Magnetization steps of spins 1 on a ring of 10 with one edge capped

All 11 sites have spin s = 1. H = Σ J Sᵢ·Sⱼ over 12 bonds:
J = 1 on 1–2, 1–10, 1–11, 2–3, 2–11, 3–4, 4–5, 5–6, 6–7, 7–8, 8–9, 9–10
Bound the lowest energy E(S) of each total spin. With M the total Sᶻ, which M are provably the ground state's in H − hM?

Bounds on E(S) are rounded outwards (lower ones down, upper ones up), and the largest ε is rounded up. Gaps, steps and percentages come from the printed numbers.

The polarized state has E(11) = 12×1 = 12. A magnon Σ uᵢS⁻ᵢ lowers this by ε if εuᵢ = Σⱼ J sⱼ(uᵢ − uⱼ). Here Σⱼ J sⱼ is 3 on {1,2} and 2 on {3…11}, which leads to ε(ε⁵ − 11ε⁴ + 44ε³ − 77ε² + 55ε − 11)(ε⁵ − 13ε⁴ + 62ε³ − 131ε² + 115ε − 29) = 0. The largest ε is just under 4.5022. With each spin split into 2s spins 1/2, magnons are bosons whose hard cores and SᶻSᶻ repulsion (J > 0) only raise the energy, so E(11 − k) ≥ 12 − 4.5022k, and ε is the saturation field.

For S = 2, split H − 0.2M into solvable pieces, whose minima add up to a lower bound. S(A) sums the spins on the sites A, and a ⊗ b → c gives the sizes of two spins and of their sum. M′ is a piece's own M:
  0.2 S₁·S₁₀ − 0.2M′ is least at 1 ⊗ 1 → 0: 0.2×(−2) − 0.2×0 = −0.4; likewise S₂·S₃
  0.2 S₄·S₅ − 0.2M′ is least at 1 ⊗ 1 → 0: 0.2×(−2) − 0.2×0 = −0.4; likewise S₈·S₉
  0.2 S₆·S₇ − 0.2M′ is least at 1 ⊗ 1 → 0: 0.2×(−2) − 0.2×0 = −0.4
  0.8 S₃·S(2,4) is least at 1 ⊗ 2 → 1: 0.8×(−3) = −2.4; likewise S₁₀·S(1,9)
  0.2 S₄·S(3,5) is least at 1 ⊗ 2 → 1: 0.2×(−3) = −0.6; likewise S₉·S(8,10)
  0.6 S₅·S(4,6) is least at 1 ⊗ 2 → 1: 0.6×(−3) = −1.8; likewise S₈·S(7,9)
  0.4 S₆·S(5,7) is least at 1 ⊗ 2 → 1: 0.4×(−3) = −1.2; likewise S₇·S(6,8)
  0.5 S(1,2,11)² is least at spin 0: 0.5×0 = 0
Bonds in several pieces get their full J: 0.8 + 0.2 = 1 on 1–10, 3–4; 0.6 + 2×0.2 = 1 on 4–5; 0.6 + 0.4 = 1 on 5–6; 2×0.4 + 0.2 = 1 on 6–7 (and bonds equivalent by symmetry). The pieces' fields total 0.2 on 1…10; 0 on 11. The field missing on single spins costs at most 0.2×1 = 0.2. Subtract the squares' s(s+1) terms, 3. The sum is −2×0.4 − 2×0.4 − 0.4 − 2×2.4 − 2×0.6 − 2×1.8 − 2×1.2 − 0.2 − 3 = −17.2, so at M = S, E(S) ≥ −17.2 + 0.2S.

A moment bound minimizes ⟨H⟩ requiring only ⟨O†O⟩ ≥ 0 for spin polynomials O of a given degree (at degree 3, scalars and vectors on connected sites), and that S² acts as S(S+1) in the moments used. From degree 2 it also uses two facts about a sector's lowest state: ⟨[H, Sᵢ·Sⱼ×Sₖ]⟩ = 0, and ⟨[O, [H, O]]⟩ ≥ 0 for O = Σ c Sᵢ·Sⱼ. At S = 2 the sizes are 30 (<0.1 s), 820 (0.8 s) and 1660 (3 s) moments. Certified bounds on E(S), with the pieces retuned for each S:
S | multiplets | magnons ≥ | pieces ≥ | degree 1 ≥ | degree 2 ≥ | degree 3 ≥ | trial ≤
10 | 10 | 7.497 | 7.000 | −1.453 | 7.338 | 7.497 | 7.498
9 | 55 | 2.995 | 3.000 | −5.209 | 3.189 | 3.483 | 3.553
8 | 209 | −1.507 | −1.000 | −8.562 | −0.546 | −0.257 | −0.121
7 | 605 | −6.009 | −5.000 | −11.515 | −3.871 | −3.588 | −3.422
6 | 1397 | −10.511 | −9.000 | −14.067 | −6.784 | −6.514 | −6.323
5 | 2640 | −15.014 | −12.000 | −16.218 | −9.281 | −9.032 | −8.827
4 | 4125 | −19.516 | −14.000 | −17.970 | −11.356 | −11.132 | −10.927
3 | 5313 | −24.018 | −16.000 | −19.320 | −12.998 | −12.802 | −12.602
2 | 5500 | −28.520 | −16.790 | −20.265 | −14.190 | −14.021 | −13.830
1 | 4213 | −33.022 | −17.000 | −20.792 | −14.913 | −14.754 | −14.605
0 | 1585 | −37.525 | −17.000 | −20.783 | −15.131 | −15.020 | −14.966

Relative to the spectrum's width, about 12 + 14.966 = 26.966, the worst gaps to the trial energies are 84% for magnons (at S = 0), 13% for pieces (at S = 3), 33% for degree 1 (at S = 10), 1.7% for degree 2 (at S = 6) and 0.76% for degree 3 (at S = 4).

M = S is lowest wherever its trial energy − hS is below the lower bound − hS′ of every other spin S′. That proves these steps below saturation:
  M = 0 between h = 0 and −14.754 + 14.966 = 0.212
  M = 1 between h = −14.605 + 15.02 = 0.415 and −14.021 + 14.605 = 0.584
  M = 2 between h = −13.83 + 14.754 = 0.924 and −12.802 + 13.83 = 1.028
  M = 3 between h = −12.602 + 14.021 = 1.419 and −11.132 + 12.602 = 1.47
  M = 4 between h = −10.927 + 12.802 = 1.875 and −9.032 + 10.927 = 1.895
  M = 5 between h = −8.827 + 11.132 = 2.305 and −6.514 + 8.827 = 2.313
  M = 6 between h = −6.323 + 9.032 = 2.709 and −3.588 + 6.323 = 2.735
  M = 7 between h = −3.422 + 6.514 = 3.092 and −0.257 + 3.422 = 3.165
  M = 8 between h = −0.121 + 3.588 = 3.467 and 3.483 + 0.121 = 3.604
  M = 9 between h = 3.553 + 0.257 = 3.81 and 7.497 − 3.553 = 3.944
  M = 10 between h = 7.498 − 3.483 = 4.015 and 12 − 7.498 = 4.502
The widest of these, at 10/11 of the full M, spans 11% of the saturation field.